A particle in a floor plan of nine rectangles

· A B · ·
· C D E F
G H I · ·

The columns are 3, 1, 4, 2 and 1 wide, and the rows, from the top, 1, 2 and 1 high. Bound the lowest eigenvalue λ of the continuum −∇² in the lettered region, with ψ = 0 on its walls. Which shared edges matter most to the lower bound?

Bounds are rounded outwards (lower ones down, upper ones up). Gaps and losses come from the printed bounds.

Enlarging the region lowers λ, so the enclosing 11×4 box gives λ ≥ π²(1/121 + 1/16) ≥ 0.6984. Rounding it into a disc of the same area 29 also lowers it (Faber–Krahn), so λ ≥ 2.4048²π/29 ≥ 0.6264. Along a wall-to-wall chord of length ℓ, the kinetic energy is at least π²/ℓ² per unit probability. Summed over the axis-parallel chords through a point, 1/ℓ² is 1/64 + 1/16 = 5/64 in C, D, H and I; 1/25 + 1/16 = 41/400 in A and B; 1/64 + 1/4 = 17/64 in E and F; 1/64 + 1 = 65/64 in G. So λ ≥ 5π²/64 ≥ 0.7710.

The inscribed 5×4 rectangle ABCDHI gives λ ≤ 41π²/400 ≤ 1.012. A better trial state mixes the normalized ground states of two rectangles, each extended by zero: u₁ on ABCDHI (5×4, level 1.012) and u₂ on CDEF (8×2, level 2.622). Where they overlap, (∫uᵢuⱼ, ∫∇uᵢ·∇uⱼ) is (0.647, 0.500) for u₁u₂. These are rounded to the safe side, and ψ = 10u₁ + u₂ has ∫ψ² ≥ 113.94 and ∫|∇ψ|² ≤ 113.822, so λ ≤ 0.9990.

Hersch's method gives each shared edge its own number p, and adds p∫ψ² over that edge to the energy on one side and −p∫ψ² on the other, which changes nothing in total. Each rectangle then separates into intervals with these Robin coefficients at their ends (∞ at walls), and λ is at least the lowest rectangle's level. The table gives each interval's two coefficients and its ground state, with rounded constants and coordinates measured within the rectangle, and adds up the exact levels, each rounded down.

rectangle | x ends: ground state | y ends: ground state | level ≥
A | (∞, −1): x | (−0.66, ∞): sin(0.976(1−y)) | 0.953
B | (1, ∞): sin(0.643(4−x)) | (−0.82, ∞): sin(0.722(1−y)) | 0.412 + 0.520 = 0.932
C | (∞, −0.84): sin(0.682x) | (0.5, 0.66): cos(0.693y − 0.63) | 0.464 + 0.480 = 0.944
D | (0.84, 1.24): sin(0.540(4−x) + 0.41) | (0.81, 0.82): cos(0.797y − 0.79) | 0.291 + 0.634 = 0.925
E | (−1.24, 1.46): sinh(1.24(2−x) + 1.3) | (∞, ∞): sin(πy/2) | −1.535 + 2.467 = 0.932
F | (−1.46, ∞): sinh(1.23(1−x)) | (∞, ∞): sin(πy/2) | −1.514 + 2.467 = 0.953
G | (∞, −2.99): sinh(2.99x) | (∞, ∞): sin(πy) | −8.941 + 9.869 = 0.928
H | (2.99, −0.92): sinh(0.638x + 0.22) | (∞, −0.5): sin(1.17y) | −0.408 + 1.358 = 0.950
I | (0.92, ∞): sin(0.634(4−x)) | (∞, −0.81): sin(0.741y) | 0.402 + 0.548 = 0.950

Hence λ ≥ 0.925, set by D. Subdividing tightens this. Each row below uses the optimal p on its grid for the lower bound, and Rayleigh–Ritz with piecewise biquadratic functions for the upper one. Graded parts grow as 1:3:5:… from both ends.

parts per side | numbers p | functions | lower | upper | gap/upper | time
1 | 10 | 21 | 0.929 | 0.967 | 3.9% | 6 ms
2 equal | 56 | 113 | 0.933 | 0.960 | 2.8% | 20 ms
4 equal | 256 | 513 | 0.942 | 0.956 | 1.5% | 30 ms
8 equal | 1088 | 2177 | 0.9477 | 0.9542 | 0.68% | 0.1 s
8 graded | 1088 | 2177 | 0.9509 | 0.9535 | 0.27% | 0.1 s
16 graded | 4480 | 8961 | 0.95256 | 0.95333 | 0.081% | 0.7 s

The certificate's 0.925 closes 84% of the gap between the chords' 0.7710 and the upper bound 0.95333.

The undivided rectangles give 0.9299 with optimal p. Here one edge at a time is held at p = 0, a plain Neumann cut, and the others are re-optimized.

edge | size of its best p | λ ≥ | loss
B–D | 0.82 | 0.5987 | 0.3312
D–I | 0.82 | 0.5996 | 0.3303
D–E | 1.24 | 0.7701 | 0.1598
C–D | 0.85 | 0.7916 | 0.1383
A–B | 1.01 | 0.9118 | 0.0181
H–I | 0.92 | 0.9129 | 0.0170
A–C | 0.66 | 0.9242 | 0.0057
G–H | 2.99 | 0.9246 | 0.0053
C–H | 0.50 | 0.9255 | 0.0044
E–F | 1.47 | 0.9290 | 0.0009

The largest p, 2.99 at G–H, isn't the most needed: its two rectangles hold 0.4% of the best trial state, and those of B–D hold 87%.